NH₂⁸⁺ as a scalene triangle: a lower bound from the local energy, built term by term

An electron moves around these fixed nuclei, with positions (x, y, z) in bohr:
  1: charge 7 at (0, 0, 0)
  2: charge 1 at (0.21, 0, 0)
  3: charge 1 at (0.1, 0.12, 0)
E is the ground-state energy. In atomic units, without the constant repulsion between the nuclei, H = −∇²/2 + V, where V is the sum over the nuclei of −(charge)/(distance from the nucleus). Write Δ for ∇².
A variational calculation with many Gaussians gives E ≈ −34.026 (computed). The task is to prove a lower bound without a basis set.

Terms that are alike share a coefficient, and are written as sums:
  Σ is over all the nuclei
  Σ_A is over nucleus 1
  Σ_B is over nucleus 2
  Σ_C is over nucleus 3
  Σ_K is over the pair (1, 3), 0.16 apart
  Σ_L is over the pair (2, 3), 0.16 apart
  Σ_M is over the pair (1, 2), 0.21 apart
Inside a sum, a is the electron's distance from the first nucleus and b from the second. So |∇a| = 1 and Δa = 2/a, and c = ∇a·∇b is the cosine of the angle between the directions to the two nuclei. Also r² = x² + y² + z².

The local energy of φ = exp(−S) is
  W = Hφ/φ = V + ΔS/2 − |∇S|²/2.
For any state ψ, integration by parts gives ⟨ψ|H − W|ψ⟩ = ∫|∇ψ − ψ∇φ/φ|²/2 ≥ 0, so E ≥ inf W (Barta's inequality). Here S must be finite inside the region. It may have cusps, but no kink across a surface, which would add a delta function to W. W is concave in the coefficients of S, so optimizing them is a convex problem with one constraint for each configuration, and only a few constraints are active. Adding a multiple of f to S changes W at the rate Δf/2 − ∇S·∇f. It can raise the best bound by at most its coefficient times the sum of these rates, weighted by the active constraints' Lagrange multipliers. Limits are for ε → 0⁺. Where W diverges, the constraint is that its leading coefficient is not negative, and the rates are those of that coefficient. The rates use the printed coefficients. Multipliers and optimized values are only computed. The multipliers add up to 1, apart from those where W diverges, and negligible ones are left out. “Proved” means that W ≥ the bound was verified for all configurations by interval arithmetic on boxes, with 1/r as a coordinate far away, and with each pole bounded through its coefficient. Proved bounds are rounded down, and the gaps and their percentages come from the bounds and E as printed.

Start with S = α Σ_A(a) + β Σ_B(a) + γ Σ_C(a), a product of orbitals on all the nuclei. W's poles at the nuclei must not be negative, so α ≥ 7, β ≥ 1 and γ ≥ 1. But far away all the ∇a are parallel, so |∇S|² tends to at least 81, and the best bound is only −81/2. S needs each cusp only near its own nucleus.

Each new term comes from a scan of simple ones, with additive constants sized from the variational calculation. Every candidate in turn is added, with all the coefficients roughly optimized, and one is picked by how close its bound comes to the computed E, with a penalty for a long formula. The other candidates shown are sampled afterwards, favouring those that gain, but leaving out any that beat it or nearly tie. Pairs of the candidates shown are tried too, though some may be skipped. A pair is kept only if it looks clearly better than those tried that include the term picked and have no tiny coefficient. The search also tries dropping a term that it added earlier, or changing any additive constant in it. These tries are reported only when they are adopted.

Round 1. About 280 candidates are tried for a term δf, including these:
  f = x/(0.03 + r²), Δf = 8r²x/(0.03 + r²)³ − 10x/(0.03 + r²)².
  f = x/(0.01 + r²), Δf = 8r²x/(0.01 + r²)³ − 10x/(0.01 + r²)².
  f = ln(Σ_A(exp(−6a)) + 0.7 Σ_B(exp(−6a)) + Σ_C(exp(−6a))).
  f = ln(5 Σ_A(exp(−6a)) + Σ_B(exp(−6a)) + Σ_C(exp(−6a))).
With all the coefficients optimized again:
  f | best δ | bound
  x/(0.03 + r²) | no gain (meaning under about 1% of what is left to gain)
  x/(0.01 + r²) | no gain
  ln(Σ_A(exp(−6a)) + 0.7 Σ_B(exp(−6a)) + Σ_C(exp(−6a))) | −0.39 | −35.3
  ln(5 Σ_A(exp(−6a)) + Σ_B(exp(−6a)) + Σ_C(exp(−6a))) | −0.47 | −34.7
Keep ln(5 Σ_A(exp(−6a)) + Σ_B(exp(−6a)) + Σ_C(exp(−6a))), so that S = α Σ_A(a) + β Σ_B(a) + γ Σ_C(a) + δ ln(5 Σ_A(exp(−6a)) + Σ_B(exp(−6a)) + Σ_C(exp(−6a))).
With δ = −0.48, γ = 0.3, β = 0.22 and α = 4.57, E ≥ −34.71 is proved, which leaves a gap of 0.68 to the computed E.
At the optimum, the active constraints are:
  (1) (0.081, 0.047, 0.144), 0.16 from nucleus 3: multiplier 0.58
  (2) (−0.078, −0.036, 0.001), 0.086 from nucleus 1: multiplier 0.32
  (3) (0.2, 0.13, 0), 0.10 from nucleus 3: multiplier 0.1

Round 2. About 240 candidates are tried for a term ηf, including these:
  f = xy/√(0.1 + r²), Δf = 3r²xy/((0.1 + r²)²√(0.1 + r²)) − 7xy/((0.1 + r²)√(0.1 + r²)).
  f = ln(Σ(1/(0.2 + a²))), for which, with m for the sum, ∇m = Σ((−2a/(0.2 + a²)²)∇a), Δm = Σ(8a²/(0.2 + a²)³ − 6/(0.2 + a²)²) and Δf = Δm/m − |∇m|²/m².
  f = xy/√(0.03 + r²), Δf = 3r²xy/((0.03 + r²)²√(0.03 + r²)) − 7xy/((0.03 + r²)√(0.03 + r²)).
  f = Σ_K(ln(a + b)), Δf = Σ_K(2/(a(a + b)) + 2/(b(a + b)) − 2(1 + c)/(a + b)²).
  f = (x³ − 3xy²)/(0.1 + r²)², Δf = −36x³/(0.1 + r²)³ + 108xy²/(0.1 + r²)³ + 24r²x³/(0.1 + r²)⁴ − 72r²xy²/(0.1 + r²)⁴.
  f = Σ_L(ab/(0.05 + a + b)), Δf = Σ_L(2a/(b(0.05 + a + b)) + 2b/(a(0.05 + a + b)) + 2c/(0.05 + a + b) − 2a(2 + c)/(0.05 + a + b)² − 2b(2 + c)/(0.05 + a + b)² + 4ab(1 + c)/(0.05 + a + b)³).
  f = Σ_L(1/(0.03 + ab)), Δf = Σ_L(−2a/(b(0.03 + ab)²) − 2b/(a(0.03 + ab)²) − 2c/(0.03 + ab)² + 2a²/(0.03 + ab)³ + 2b²/(0.03 + ab)³ + 4abc/(0.03 + ab)³).
With all the coefficients optimized again:
  f | rates at (1), (2), (3) | weighted sum | best η | bound
  xy/√(0.1 + r²) | −0.87, −1.8, −4.6 | −1.5 | −0.028 | −34.66
  ln(Σ(1/(0.2 + a²))) | −3.5, 0.55, −4.2 | −2.3 | −0.18 | −34.34
  xy/√(0.03 + r²) | −1.5, −3.7, −6.3 | −2.7 | −0.014 | −34.67
  Σ_K(ln(a + b)) | −14, −18, −16 | −15 | −0.020 | −34.40
  (x³ − 3xy²)/(0.1 + r²)² | 0.15, 6.1, 13 | 3.3 | no gain
  Σ_L(ab/(0.05 + a + b)) | 0.24, −2.0, 0.076 | −0.49 | −0.18 | −34.61
  Σ_L(1/(0.03 + ab)) | 150, 380, −120 | 200 | 0.0013 | −34.53
Keep ln(Σ(1/(0.2 + a²))), so that S = α Σ_A(a) + β Σ_B(a) + γ Σ_C(a) + δ ln(5 Σ_A(exp(−6a)) + Σ_B(exp(−6a)) + Σ_C(exp(−6a))) + η ln(Σ(1/(0.2 + a²))).
With η = −0.18, δ = −0.52, γ = 0.17, β = 0.103 and α = 4.281, E ≥ −34.35 is proved, which leaves a gap of 0.32.
At the optimum, the active constraints are:
  (1) (0.03, −0.02, 0.28), 0.28 from nucleus 1: multiplier 0.44
  (2) (0.08, 0.04, 0.11), 0.14 from nuclei 1 and 3: multiplier 0.29
  (3) (−0.05, −0.02, 0), 0.054 from nucleus 1: multiplier 0.18
  (4) (0.15, 0.08, 0), 0.064 from nucleus 3: multiplier 0.09

Round 3. About 230 candidates are tried for a term ζf, including these:
  f = Σ_K(ln(0.1 + ab)), Δf = Σ_K(2a/(b(0.1 + ab)) + 2b/(a(0.1 + ab)) + 2c/(0.1 + ab) − a²/(0.1 + ab)² − b²/(0.1 + ab)² − 2abc/(0.1 + ab)²).
  f = Σ_K(ab/(0.5 + a + b)), Δf = Σ_K(2a/(b(0.5 + a + b)) + 2b/(a(0.5 + a + b)) + 2c/(0.5 + a + b) − 2a(2 + c)/(0.5 + a + b)² − 2b(2 + c)/(0.5 + a + b)² + 4ab(1 + c)/(0.5 + a + b)³).
  f = Σ_M((a − b)³), Δf = Σ_M(−6a²/b + 30a + 6b²/a − 30b − 12ac + 12bc).
  f = Σ_A(ln(0.05 + a)), Δf = Σ_A(2/(a(0.05 + a)) − 1/(0.05 + a)²).
With all the coefficients optimized again:
  f | rates at (1), (2), (3), (4) | weighted sum | best ζ | bound
  Σ_K(ln(0.1 + ab)) | −13, 5.9, 24, 21 | 2.2 | 0.044 | −34.28
  Σ_K(ab/(0.5 + a + b)) | −1.5, 0.54, 3.0, 2.7 | 0.28 | 0.43 | −34.26
  Σ_M((a − b)³) | −0.074, −0.19, 1.8, 0.31 | 0.26 | 0.20 | −34.31
  Σ_A(ln(0.05 + a)) | −17.5, −13.2, 56.7, −13.0 | −2.5 | no gain
Keep Σ_K(ab/(0.5 + a + b)), so that S = α Σ_A(a) + β Σ_B(a) + γ Σ_C(a) + δ ln(5 Σ_A(exp(−6a)) + Σ_B(exp(−6a)) + Σ_C(exp(−6a))) + η ln(Σ(1/(0.2 + a²))) + ζ Σ_K(ab/(0.5 + a + b)).
With ζ = 0.4, η = −0.13, δ = −0.46, γ = 0.19, β = 0.147 and α = 4.512, E ≥ −34.27 is proved, which leaves a gap of 0.24.
At the optimum, the active constraints are:
  (1) (0.06, −0.19, 0.17), 0.26 from nucleus 1: multiplier 0.49
  (2) (−0.06, 0.02, 0), 0.063 from nucleus 1: multiplier 0.15
  (3) (−0.024, 0.073, 0), 0.077 from nucleus 1: multiplier 0.13
  (4) (0.17, 0.08, 0), 0.081 from nucleus 3: multiplier 0.12
  (5) (0.09, 0.02, 0.1), 0.14 from nuclei 1 and 3: multiplier 0.11

Round 4. About 230 candidates are tried for a term κf, including these:
  f = Σ_K((a − b)²/(a + b)²), Δf = Σ_K(4(a − b)/(a(a + b)²) − 4(a − b)/(b(a + b)²) + 4(1 − c)/(a + b)² − 4(a − b)²/(a(a + b)³) − 4(a − b)²/(b(a + b)³) + 12(1 + c)(a − b)²/(a + b)⁴).
  f = ln(2 Σ_A(exp(−15a)) + Σ_B(exp(−15a)) + Σ_C(exp(−15a))).
  f = Σ_A(ln(0.01 + a²)), Δf = Σ_A(6/(0.01 + a²) − 4a²/(0.01 + a²)²).
  f = Σ_K((a − b)⁴), Δf = Σ_K(8(a − b)³/a − 8(a − b)³/b + 24(1 − c)(a − b)²).
  f = x/(0.01 + r²).
With all the coefficients optimized again:
  f | rates at (1), (2), (3), (4), (5) | weighted sum | best κ | bound
  Σ_K((a − b)²/(a + b)²) | 1.5, 1.8, 51, −5.4, 17 | 8.9 | 0.0017 | −34.249
  ln(2 Σ_A(exp(−15a)) + Σ_B(exp(−15a)) + Σ_C(exp(−15a))) | 68, −100, −54, −26, 17 | 10 | 0.015 | −34.188
  Σ_A(ln(0.01 + a²)) | −36.2, 104, 73.5, −23.8, −6.03 | 3.9 | 0.0022 | −34.253
  Σ_K((a − b)⁴) | 0.0069, 0.0047, 0.040, 0.0097, 0.00025 | 0.010 | no gain
  x/(0.01 + r²) | 9.8, 1400, 420, −81, −200 | 240 | 0.00042 | −34.206
Keep ln(2 Σ_A(exp(−15a)) + Σ_B(exp(−15a)) + Σ_C(exp(−15a))), so that S = α Σ_A(a) + β Σ_B(a) + γ Σ_C(a) + δ ln(5 Σ_A(exp(−6a)) + Σ_B(exp(−6a)) + Σ_C(exp(−6a))) + η ln(Σ(1/(0.2 + a²))) + ζ Σ_K(ab/(0.5 + a + b)) + κ ln(2 Σ_A(exp(−15a)) + Σ_B(exp(−15a)) + Σ_C(exp(−15a))).
With κ = 0.015, ζ = 0.4, η = −0.13, δ = −0.545, γ = 0.17, β = 0.106 and α = 4.273, E ≥ −34.193 is proved, which leaves a gap of 0.17.
At the optimum, the active constraints are:
  (1) (0.01, −0.19, 0.15), 0.24 from nucleus 1: multiplier 0.51
  (2) (−0.05, 0.04, 0), 0.064 from nucleus 1: multiplier 0.23
  (3) (0.11, 0.07, 0.06), 0.079 from nucleus 3: multiplier 0.16
  (4) (0.17, −0.01, 0.08), 0.090 from nucleus 2: multiplier 0.1

Round 5. About 210 candidates are tried for a term νf, including these:
  f = Σ_M(ab/(0.5 + a + b)), Δf = Σ_M(2a/(b(0.5 + a + b)) + 2b/(a(0.5 + a + b)) + 2c/(0.5 + a + b) − 2a(2 + c)/(0.5 + a + b)² − 2b(2 + c)/(0.5 + a + b)² + 4ab(1 + c)/(0.5 + a + b)³).
  f = Σ_L((a − b)²/(a + b)²), Δf = Σ_L(4(a − b)/(a(a + b)²) − 4(a − b)/(b(a + b)²) + 4(1 − c)/(a + b)² − 4(a − b)²/(a(a + b)³) − 4(a − b)²/(b(a + b)³) + 12(1 + c)(a − b)²/(a + b)⁴).
  f = Σ_M(ln(a + b)), Δf = Σ_M(2/(a(a + b)) + 2/(b(a + b)) − 2(1 + c)/(a + b)²).
  f = Σ_M(1/(a + b)), Δf = Σ_M(−2/(a(a + b)²) − 2/(b(a + b)²) + 4(1 + c)/(a + b)³).
  f = Σ_L(1/(a + b)), Δf = Σ_L(−2/(a(a + b)²) − 2/(b(a + b)²) + 4(1 + c)/(a + b)³).
  f = Σ_M(a/(0.5 + b)), Δf = Σ_M(2/(a(0.5 + b)) − 2a/(b(0.5 + b)²) − 2c/(0.5 + b)² + 2a/(0.5 + b)³).
With all the coefficients optimized again:
  f | rates at (1), (2), (3), (4) | weighted sum | best ν | bound
  Σ_M(ab/(0.5 + a + b)) | −1.3, 2.5, 0.74, 1.6 | 0.19 | 0.33 | −34.136
  Σ_L((a − b)²/(a + b)²) | 0.36, −0.36, 34, 1.7 | 5.7 | 0.0019 | −34.181
  Σ_M(ln(a + b)) | −18, −1.9, 18, 19 | −4.8 | −0.011 | −34.152
  Σ_M(1/(a + b)) | 42, 59, −25, −21 | 29 | 0.0012 | −34.166
  Σ_L(1/(a + b)) | 30, 48, −230, −15 | −12 | no gain
  Σ_M(a/(0.5 + b)) | −4.2, 9.6, −1.1, −7.1 | −0.82 | −0.082 | −34.138
Keep Σ_M(ab/(0.5 + a + b)), so that S = α Σ_A(a) + β Σ_B(a) + γ Σ_C(a) + δ ln(5 Σ_A(exp(−6a)) + Σ_B(exp(−6a)) + Σ_C(exp(−6a))) + η ln(Σ(1/(0.2 + a²))) + ζ Σ_K(ab/(0.5 + a + b)) + κ ln(2 Σ_A(exp(−15a)) + Σ_B(exp(−15a)) + Σ_C(exp(−15a))) + ν Σ_M(ab/(0.5 + a + b)).
With ν = 0.34, κ = 0.01, ζ = 0.66, η = −0.077, δ = −0.423, γ = 0.23, β = 0.156 and α = 4.688, E ≥ −34.14 is proved, which leaves a gap of 0.11.
At the optimum, the active constraints are:
  (1) (−0.07, −0.21, 0), 0.22 from nucleus 1: multiplier 0.36
  (2) (−0.039, −0.115, 0), 0.12 from nucleus 1: multiplier 0.34
  (3) (0.107, 0.064, 0.029), 0.063 from nucleus 3: multiplier 0.14
  (4) (0.01, 0.04, 0.05), 0.065 from nucleus 1: multiplier 0.1
  (5) (0.24, 0.07, 0), 0.076 from nucleus 2: multiplier 0.04
  (6) (−0.02, 0.06, 0), 0.063 from nucleus 1: multiplier 0.02

Round 6. About 200 candidates are tried for a term τf, including these:
  f = Σ_C(ln(0.5 + a)), Δf = Σ_C(2/(a(0.5 + a)) − 1/(0.5 + a)²).
  f = ln(Σ(1/(0.05 + a²))), for which, with m for the sum, ∇m = Σ((−2a/(0.05 + a²)²)∇a), Δm = Σ(8a²/(0.05 + a²)³ − 6/(0.05 + a²)²) and Δf = Δm/m − |∇m|²/m².
  f = Σ_M(ab/(0.05 + a + b)), Δf = Σ_M(2a/(b(0.05 + a + b)) + 2b/(a(0.05 + a + b)) + 2c/(0.05 + a + b) − 2a(2 + c)/(0.05 + a + b)² − 2b(2 + c)/(0.05 + a + b)² + 4ab(1 + c)/(0.05 + a + b)³).
  f = Σ_K((a − b)⁴).
  f = Σ_M(ln(0.01 + ab)), Δf = Σ_M(2a/(b(0.01 + ab)) + 2b/(a(0.01 + ab)) + 2c/(0.01 + ab) − a²/(0.01 + ab)² − b²/(0.01 + ab)² − 2abc/(0.01 + ab)²).
  f = Σ_L(ab/(0.5 + a + b)), Δf = Σ_L(2a/(b(0.5 + a + b)) + 2b/(a(0.5 + a + b)) + 2c/(0.5 + a + b) − 2a(2 + c)/(0.5 + a + b)² − 2b(2 + c)/(0.5 + a + b)² + 4ab(1 + c)/(0.5 + a + b)³).
With all the coefficients optimized again:
  f | rates at (1), (2), (3), (4), (5), (6) | weighted sum | best τ | bound
  Σ_C(ln(0.5 + a)) | −6.6, −6.1, 28, 12, 0.11, 11 | 0.89 | 0.046 | −34.114
  ln(Σ(1/(0.05 + a²))) | 18.5, 3.65, −35.0, −28.4, −13.1, −25.3 | −0.87 | −0.0034 | −34.135
  Σ_M(ab/(0.05 + a + b)) | −2.0, −0.57, 0.72, 3.1, 3.2, 3.7 | −0.30 | −0.20 | −34.105
  Σ_K((a − b)⁴) | −0.021, −0.057, 0.046, 0.061, 0.0057, 0.067 | −0.013 | −0.21 | −34.134
  Σ_M(ln(0.01 + ab)) | −34, −23, 30, 44, 29, 43 | −9.4 | −0.0038 | −34.111
  Σ_L(ab/(0.5 + a + b)) | −1.8, −1.1, 2.7, 2.2, 1.3, 1.9 | −0.33 | −0.088 | −34.121
Keep Σ_M(ab/(0.05 + a + b)), so that S = α Σ_A(a) + β Σ_B(a) + γ Σ_C(a) + δ ln(5 Σ_A(exp(−6a)) + Σ_B(exp(−6a)) + Σ_C(exp(−6a))) + η ln(Σ(1/(0.2 + a²))) + ζ Σ_K(ab/(0.5 + a + b)) + κ ln(2 Σ_A(exp(−15a)) + Σ_B(exp(−15a)) + Σ_C(exp(−15a))) + ν Σ_M(ab/(0.5 + a + b)) + τ Σ_M(ab/(0.05 + a + b)).
With τ = −0.2, ν = 0.62, κ = 0.01, ζ = 0.54, η = −0.05, δ = −0.452, γ = 0.232, β = 0.161 and α = 4.601, E ≥ −34.108 is proved, which leaves a gap of 0.082.

In all, S = 4.601 Σ_A(a) + 0.161 Σ_B(a) + 0.232 Σ_C(a) − 0.452 ln(5 Σ_A(exp(−6a)) + Σ_B(exp(−6a)) + Σ_C(exp(−6a))) − 0.05 ln(Σ(1/(0.2 + a²))) + 0.54 Σ_K(ab/(0.5 + a + b)) + 0.01 ln(2 Σ_A(exp(−15a)) + Σ_B(exp(−15a)) + Σ_C(exp(−15a))) + 0.62 Σ_M(ab/(0.5 + a + b)) − 0.2 Σ_M(ab/(0.05 + a + b))
gives E ≥ −34.108. The gap is 0.24% of the binding energy, −E.